Hydrogen in a hard sphere with a field gradient, an electric field and a magnetic field

In atomic units and without spin, H = ½(p + A)² − 1/r − 0.04(2z² − x² − y²) + 0.7z, with A = 0.2(−y, x, 0), in the continuum ball r < 3, with ψ = 0 at its wall. Enclose E, the lowest level with L_z = 0. Levels are counted within that sector.

Bounds are rounded outwards (lower ones and floors down, upper ones up). Gaps come from the printed numbers.

Split off U = −0.04(2z² − x² − y²) + 0.7z + 0.02(x² + y²), which is at least −0.72 − 2.1 = −2.82 in the ball. The rest, including 0.2L_z, separates, and local energies bound its first levels:
level | orbital | at least | with U = −2.82
1 | 1s | −0.424 | −3.244
2 | 2p | 0.481 | −2.339
3 | 2s | 1.111 | −1.709
4 | 3d | 1.292 | −1.528
5 | 4f | 2.203 | −0.617
6 | 3p | 2.516 | −0.304
7 | 5g | 3.237 | 0.417
8 | 3s | 3.734 | 0.914

Try f = (3 − r)Y(0, 0), where Y(ℓ, m) are normalized spherical harmonics with Condon–Shortley signs.
  (2z² − x² − y²)Y(0, 0) = r²[(2√5/5)Y(2, 0)], and ⟨r²⟩ = 18/7.
  zY(0, 0) = r[(√3/3)Y(1, 0)], and ⟨r⟩ = 3/2.
  (x² + y²)Y(0, 0) = r²[(2/3)Y(0, 0) − (2√5/15)Y(2, 0)], and ⟨r²⟩ = 18/7.
With ⟨½p²⟩ = 5/9 and ⟨1/r⟩ = 5/6, E ≤ 5/9 − 5/6 + 6/175 ≤ −0.243, and the variance is 0.7496. Temple's bound E ≥ ⟨H⟩ − variance/(ρ − ⟨H⟩) needs a floor ρ under level 2 but above ⟨H⟩, and −2.339 is too low.

To raise it, replace U by sU − 2.82(1 − s), so that every level rises with s. A floor ρ for one level then stays valid at larger s. There, each negative root of (H − ρ)v = μ(H − ρ)²v in a basis gives a floor ρ + 1/μ for one of the levels below (Lehmann). With 105 polynomials, and each s chosen beforehand from their Ritz values:
s | floor used | new floors, from level 1 | seconds, given the matrices
0.15 | 0.914 for level 8 | −2.825, −1.940, −1.277, −1.114, −0.202, 0.105, 0.832 | 0.007
0.4 | 0.832 for level 7 | −2.160, −1.326, −0.542, −0.439, 0.485, 0.773 | 0.006
0.45 | 0.773 for level 6 | −2.033, −1.209, −0.394, −0.306, 0.622 | 0.005
0.75 | 0.622 for level 5 | −1.318, −0.524, 0.428, 0.527 | 0.004
1 | 0.428 for level 3 | −0.790, 0.046 | 0.004
With ρ = 0.046 as the floor for level 2, the single function f gives about −0.2435 − 0.7496/0.2895, so E ≥ −2.9. Three orthogonal functions, each normalized, do better:
function | row of H | row of H² | coefficient
(3 − r)Y(0, 0) | −0.243, 0.648, −0.130 | 0.8089, 0.2614, 0.2376 | 5
r(3 − r)Y(1, 0) | 0.648, 0.493, 0.700 | 0.2614, 1.8065, 1.2485 | −3
r²(3 − r)Y(2, 0) | −0.130, 0.700, 1.439 | 0.2376, 1.2485, 5.0281 | 1
That mixture has ⟨H⟩ ≈ −25.139/35 ≈ −0.718, ⟨H²⟩ ≈ 28.5521/35 ≈ 0.8158 and variance 0.300, so −1.12 ≤ E ≤ −0.71.

Lehmann's lower bound is Temple's for the best mixture. Here it and Ritz's upper bound use polynomials in r, x, y and z that vanish at the wall, and Δ ≈ 0.836 is the distance to level 2.
degree | functions | Lehmann from 0.046 | Ritz | gap/Δ | seconds, given the matrices
1 | 1 | −2.9 | −0.2 | 3.2 | 0.003
2 | 3 | −1.11 | −0.64 | 0.56 | 0.003
3 | 6 | −0.835 | −0.754 | 0.097 | 0.003
4 | 10 | −0.7921 | −0.7832 | 0.011 | 0.003
5 | 15 | −0.7900 | −0.7888 | 0.0014 | 0.004
7 | 28 | −0.789698 | −0.789648 | 6.0e-5 | 0.004
9 | 45 | −0.78965686 | −0.78965602 | 1.0e-6 | 0.005
The first floor, −2.339, is below E itself.

The best function has ⟨2z² − x² − y²⟩ ≈ 2.41 (f has 0), ⟨z⟩ ≈ −1.08 (f has 0) and ⟨x² + y²⟩ ≈ 1.04 (f has 1.71), and its largest weights are 0.6213 on Y(0, 0), 0.3010 on Y(1, 0), 0.0675 on Y(2, 0), 0.0093 on Y(3, 0) and 8.9e-4 on Y(4, 0) (uncertified).

Scaling the applied fields:
factor | steps in s | level 2's floor before | after | lower | upper
0.1 | 1 | 0.199 | 0.465 | −0.42678 | −0.42677
0.3 | 2 | −0.365 | 0.331 | −0.45066 | −0.45065
0.7 | 3 | −1.493 | 0.205 | −0.58899 | −0.58898
1 | 5 | −2.339 | 0.046 | −0.78966 | −0.78965
1.3 | 7 | −3.185 | −0.102 | −1.07142 | −1.07141